Magnetization steps of spins 1/2 on a ring of 6 with a dangling site on each vertex

All 12 sites have spin s = 1/2. H = Σ J Sᵢ·Sⱼ over 12 bonds:
J = 2 on 1–7, 2–8, 3–9, 4–10, 5–11, 6–12
J = 1 on 1–2, 1–6, 2–3, 3–4, 4–5, 5–6
Bound the lowest energy E(S) of each total spin. With M the total Sᶻ, which M are provably the ground state's in H − hM?

Bounds on E(S) are rounded outwards (lower ones down, upper ones up), and the largest ε is rounded up. Gaps, steps and percentages come from the printed numbers.

The polarized state has E(6) = 6×0.25 + 6×0.5 = 4.5. A magnon Σ uᵢS⁻ᵢ lowers this by ε if εuᵢ = Σⱼ J sⱼ(uᵢ − uⱼ). Here Σⱼ J sⱼ is 2 on {1…6} and 1 on {7…12}, which leads to ε(ε − 1/2)²(ε − 2)(ε − 3)²(ε² − (5/2)ε + 1/2)²(ε² − 4ε + 2) = 0. The largest ε is the top root of ε² − 4ε + 2, just under 3.4143. Magnons are bosons whose hard cores and SᶻSᶻ repulsion (J > 0) only raise the energy, so E(6 − k) ≥ 4.5 − 3.4143k, and ε is the saturation field.

For S = 4, split H − 4M into solvable pieces, whose minima add up to a lower bound. S(A) sums the spins on the sites A, and a ⊗ b → c gives the sizes of two spins and of their sum. M′ is a piece's own M:
  S₁·S₂ − M′ is least at 1/2 ⊗ 1/2 → 0: −0.75 − 1×0 = −0.75; likewise S₁·S₆, S₂·S₃, S₃·S₄, S₄·S₅ and S₅·S₆
  2 S₁·S₇ − 2M′ is least at 1/2 ⊗ 1/2 → 0: 2×(−0.75) − 2×0 = −1.5; likewise S₂·S₈, S₃·S₉, S₄·S₁₀, S₅·S₁₁ and S₆·S₁₂
The pieces' fields total 2 + 2×1 = 4 on 1…6; 2 on 7…12. The field missing on single spins costs at most 6×2×(1/2) = 6. The sum is −6×0.75 − 6×1.5 − 6 = −19.5, so at M = S, E(S) ≥ −19.5 + 4S.

A moment bound minimizes ⟨H⟩ requiring only ⟨O†O⟩ ≥ 0 for spin polynomials O of a given degree (at degree 3, scalars and vectors on connected sites), and that S² acts as S(S+1) in the moments used. From degree 2 it also uses two facts about a sector's lowest state: ⟨[H, Sᵢ·Sⱼ×Sₖ]⟩ = 0, and ⟨[O, [H, O]]⟩ ≥ 0 for O = Σ c Sᵢ·Sⱼ. At S = 4 the sizes are 10 (<0.1 s), 160 (0.1 s) and 254 (0.2 s) moments. Certified bounds on E(S), with the pieces retuned for each S:
S | multiplets | magnons ≥ | pieces ≥ | degree 1 ≥ | degree 2 ≥ | degree 3 ≥ | trial ≤
5 | 11 | 1.085 | 0.500 | −7.318 | 1.085 | 1.085 | 1.086
4 | 54 | −2.329 | −3.500 | −9.600 | −2.113 | −2.050 | −2.021
3 | 154 | −5.743 | −6.000 | −11.286 | −4.693 | −4.585 | −4.494
2 | 275 | −9.158 | −7.500 | −12.445 | −6.585 | −6.481 | −6.360
1 | 297 | −12.572 | −9.000 | −13.161 | −8.038 | −7.955 | −7.917
0 | 132 | −15.986 | −10.500 | −13.501 | −9.314 | −9.314 | −9.313

Relative to the spectrum's width, about 4.5 + 9.313 = 13.813, the worst gaps to the trial energies are 48% for magnons (at S = 0), 11% for pieces (at S = 3), 61% for degree 1 (at S = 5), 1.6% for degree 2 (at S = 2) and 0.88% for degree 3 (at S = 2).

M = S is lowest wherever its trial energy − hS is below the lower bound − hS′ of every other spin S′. That proves these steps below saturation:
  M = 0 between h = 0 and −7.955 + 9.313 = 1.358
  M = 1 between h = −7.917 + 9.314 = 1.397 and −6.481 + 7.917 = 1.436
  M = 2 between h = −6.36 + 7.955 = 1.595 and −4.585 + 6.36 = 1.775
  M = 3 between h = −4.494 + 6.481 = 1.987 and −2.05 + 4.494 = 2.444
  M = 4 between h = −2.021 + 4.585 = 2.564 and 1.085 + 2.021 = 3.106
  M = 5 between h = 1.086 + 2.05 = 3.136 and 4.5 − 1.086 = 3.414
The widest of these, at M = 0, spans 40% of the saturation field. The graph is bipartite, so Lieb–Mattis gives S = 0 at h = 0 without any numerics.